What does it cost to align the spins of U¹⁸⁺?

The uranium ion U¹⁸⁺ has 74 electrons and a fixed nucleus, with H = Σᵢ(−½∇ᵢ² − 92/rᵢ) + W (continuum, nonrelativistic, atomic units), where W sums 1/rᵢⱼ over 2701 pairs. Bound the lowest energy E(S) at total spin S = 0, 6, 11, 17, 22, 28, 32, 36 and 37, and compare it with the ground state's, E₀.

Bounds, including those on the percentage cost of full polarization, are rounded outwards (lower ones down, upper ones up). Gaps and percentages come from the printed numbers.

The Hartree–Fock determinant [Xe] 4f¹⁴ 5d⁶ ⁵D gives E₀ ≤ −25561. A multiplet of spin S or more has a component with 37 + S electrons up and 37 − S down, which fill levels separately. Without W, shell n holds n² of each at −4232/n²:

S | up, by shell | down, by shell | Σ 1/(2n²) | E(S) ≥
0 | 1 + 4 + 9 + 16 + 7 | 1 + 4 + 9 + 16 + 7 | 107/25 | −36226
6 | 1 + 4 + 9 + 16 + 13 | 1 + 4 + 9 + 16 + 1 | 107/25 | −36226
11 | 1 + 4 + 9 + 16 + 18 | 1 + 4 + 9 + 12 | 847/200 | −35846
17 | 1 + 4 + 9 + 16 + 24 | 1 + 4 + 9 + 6 | 1667/400 | −35274
22 | 1 + 4 + 9 + 16 + 25 + 4 | 1 + 4 + 9 + 1 | 1177/288 | −34591
28 | 1 + 4 + 9 + 16 + 25 + 10 | 1 + 4 + 4 | 139/36 | −32681
32 | 1 + 4 + 9 + 16 + 25 + 14 | 1 + 4 | 133/36 | −31270
36 | 1 + 4 + 9 + 16 + 25 + 18 | 1 | 13/4 | −27508
37 | 1 + 4 + 9 + 16 + 25 + 19 | 0 | 199/72 | −23394

This already excludes S = 37 for the ground state. Smearing the 74 electrons to Gaussians of width s lowers their repulsion, and their difference from a screening charge (charges q shaped like exp(−r²/a²)) has a positive Coulomb energy. Dropping that square gives Onsager's inequality W ≥ Σᵢu(rᵢ) − D, with u(r) = maxₛ[Σq erf(r/√(a² + s²))/r − 1/(√(2π)s)] and D = ΣΣqq′/√(π(a² + a′²)). That leaves independent electrons, whose lowest levels we add up. In −½∇² − 92/r + u with no condition on the spin, (q, a) = (3.4, 0.022), (13.3, 0.078), (32.1, 0.23), (24.9, 0.56) gives D ≤ 8810.65 and, per electron, the lower bounds 1s² −3738.52, 2s² −665.92, 2p⁶ −646.79, 3s² −180.30, 3p⁶ −170.51, 3d¹⁰ −151.72, 4s² −56.71, 4p⁶ −52.07, 4d¹⁰ −43.28, 4f¹⁴ −31.05, 5s² −22.51, 5p⁶ −20.59, 5d⁶ −17.10, so E₀ ≥ −17154.98 − 8810.65 ≥ −25966.

Refitting the screening for each S, and taking a determinant of that spin, brackets each excitation energy:

S | determinant | E(S) ≤ | E(S) ≥ | E(S) − E₀
0 | [Xe] 4f¹⁴ 5d⁶ | −25561 | −25966 | 0 to 405
6 | [Kr] 4d¹⁰ 4f¹⁴ 5s² 5p³ 5d⁵ 5f⁴ | −25536 | −25938 | 0 to 430
11 | [Kr] 4d¹⁰ 4f¹⁰ 5s 5p³ 5d⁵ 5f⁷ 6s 6p | −25453 | −25845 | 0 to 513
17 | [Kr] 4d⁷ 4f⁷ 5s 5p³ 5d⁵ 5f⁷ 5g⁴ 6s 6p³ | −25269 | −25645 | 0 to 697
22 | [Ar] 3d¹⁰ 4s² 4p³ 4d⁵ 4f⁷ 5s 5p³ 5d⁵ 5f⁷ 5g⁹ 6s 6p³ | −25044 | −25404 | 157 to 922
28 | [Ar] 3d⁵ 4s 4p³ 4d⁵ 4f⁷ 5s 5p³ 5d⁵ 5f⁷ 5g⁹ 6s 6p³ 6d⁵ 6f | −24173 | −24495 | 1066 to 1793
32 | [Ne] 3s 3p³ 3d⁵ 4s 4p³ 4d⁵ 4f⁷ 5s 5p³ 5d⁵ 5f⁷ 5g⁹ 6s 6p³ 6d⁵ 6f⁵ | −23388 | −23678 | 1883 to 2578
36 | 1s² 2s 2p³ 3s 3p³ 3d⁵ 4s 4p³ 4d⁵ 4f⁷ 5s 5p³ 5d⁵ 5f⁷ 5g⁹ 6s 6p³ 6d⁵ 6f⁷ 7s 7p | −20544 | −20770 | 4791 to 5422
37 | 1s 2s 2p³ 3s 3p³ 3d⁵ 4s 4p³ 4d⁵ 4f⁷ 5s 5p³ 5d⁵ 5f⁷ 5g⁹ 6s 6p³ 6d⁵ 6f⁷ 7s 7p² | −16697 | −16888 | 8673 to 9269

Here are the certificates for four of these rows. For S = 17, (q, a) = (3.4, 0.022), (13.6, 0.078), (26.8, 0.22), (29.5, 0.63) and D ≤ 8109.48 (the unrounded sum of self-energies near 210, 946, 1302, 551 and cross terms near 644, 465, 180, 1762, 713, 1337). For S = 22, (q, a) = (2.8, 0.02), (10.5, 0.067), (24.3, 0.18), (35.6, 0.6) and D ≤ 7805.91 (the unrounded sum of self-energies near 156, 656, 1309, 843 and cross terms near 474, 424, 187, 1499, 699, 1558). For S = 32, (q, a) = (3, 0.021), (11.1, 0.071), (24.2, 0.25), (34.9, 0.7) and D ≤ 6564.41 (the unrounded sum of self-energies near 171, 692, 935, 694 and cross terms near 507, 327, 169, 1166, 621, 1282). For S = 37, (q, a) = (3.4, 0.034), (12.4, 0.12), (28.6, 0.33), (29.3, 0.84) and D ≤ 5559.75 (the unrounded sum of self-energies near 136, 511, 989, 408 and cross terms near 381, 331, 134, 1140, 483, 1048). Lower bounds on the filled levels:

subshell | S = 17 | S = 22 | S = 32 | S = 37
1s | 1↑ 1↓ −3751.65 | 1↑ 1↓ −3761.30 | 1↑ 1↓ −3809.24 | 1↑ −3909.80
2s | 1↑ 1↓ −679.58 | 1↑ 1↓ −687.73 | 1↑ 1↓ −729.38 | 1↑ −781.22
2p | 3↑ 3↓ −660.34 | 3↑ 3↓ −668.87 | 3↑ 3↓ −711.95 | 3↑ −771.29
3s | 1↑ 1↓ −193.58 | 1↑ 1↓ −199.49 | 1↑ −227.10 | 1↑ −248.58
3p | 3↑ 3↓ −183.89 | 3↑ 3↓ −189.99 | 3↑ −218.88 | 3↑ −242.61
3d | 5↑ 5↓ −165.33 | 5↑ 5↓ −171.84 | 5↑ −203.90 | 5↑ −230.97
4s | 1↑ 1↓ −65.92 | 1↑ 1↓ −69.67 | 1↑ −82.73 | 1↑ −92.00
4p | 3↑ 3↓ −61.33 | 3↑ −65.15 | 3↑ −78.61 | 3↑ −88.55
4d | 5↑ 2↓ −52.74 | 5↑ −56.69 | 5↑ −71.13 | 5↑ −81.82
4f | 7↑ −41.21 | 7↑ −45.38 | 7↑ −61.65 | 7↑ −72.08
5s | 1↑ −26.44 | 1↑ −27.69 | 1↑ −33.39 | 1↑ −37.35
5p | 3↑ −24.39 | 3↑ −25.61 | 3↑ −31.33 | 3↑ −35.45
5d | 5↑ −20.66 | 5↑ −21.83 | 5↑ −27.59 | 5↑ −31.79
5f | 7↑ −15.92 | 7↑ −16.99 | 7↑ −22.71 | 7↑ −26.56
5g | 4↑ −11.06 | 9↑ −12.00 | 9↑ −16.78 | 9↑ −20.00
6s | 1↑ −13.37 | 1↑ −13.78 | 1↑ −15.77 | 1↑ −17.30
6p | 3↑ −12.47 | 3↑ −12.87 | 3↑ −14.80 | 3↑ −16.34
6d | empty | empty | 5↑ −13.06 | 5↑ −14.52
6f | empty | empty | 5↑ −10.84 | 7↑ −12.03
7s | empty | empty | empty | 1↑ −9.70
7p | empty | empty | empty | 2↑ −9.23

So E(17) ≥ −17535.14 − 8109.48 ≥ −25645, E(22) ≥ −17597.49 − 7805.91 ≥ −25404, E(32) ≥ −17112.93 − 6564.41 ≥ −23678 and E(37) ≥ −11327.32 − 5559.75 ≥ −16888. As −25404 > −25561, every ground state of U¹⁸⁺ has S ≤ 21. S = 17 is not excluded: its determinant is 292 above the best one, but its gap is 376. Between neighbouring rows the bounds prove E(22) < E(28), E(28) < E(32), E(32) < E(36) and E(36) < E(37).

Each gap, split by evaluating the steps in the determinant, against its exchange energy X (uncertified):

S | gap | smearing loss | dropped square | the rest | X | gap/X
0 | 405 | 177 | 225 | 3 | 418 | 0.97
6 | 402 | 175 | 224 | 3 | 419 | 0.96
11 | 392 | 169 | 220 | 3 | 414 | 0.95
17 | 376 | 162 | 211 | 3 | 407 | 0.92
22 | 360 | 154 | 202 | 4 | 407 | 0.88
28 | 322 | 136 | 184 | 2 | 389 | 0.83
32 | 290 | 121 | 167 | 2 | 382 | 0.76
36 | 226 | 91 | 133 | 2 | 353 | 0.64
37 | 191 | 70 | 119 | 2 | 330 | 0.58

From S = 0 to 37 the antiparallel pairs, which no Fermi hole keeps apart, go from 1369 to 0, and the smearing loss from 42% to 21% of X. Full polarization costs between 33.9% and 35.7% of the total binding energy.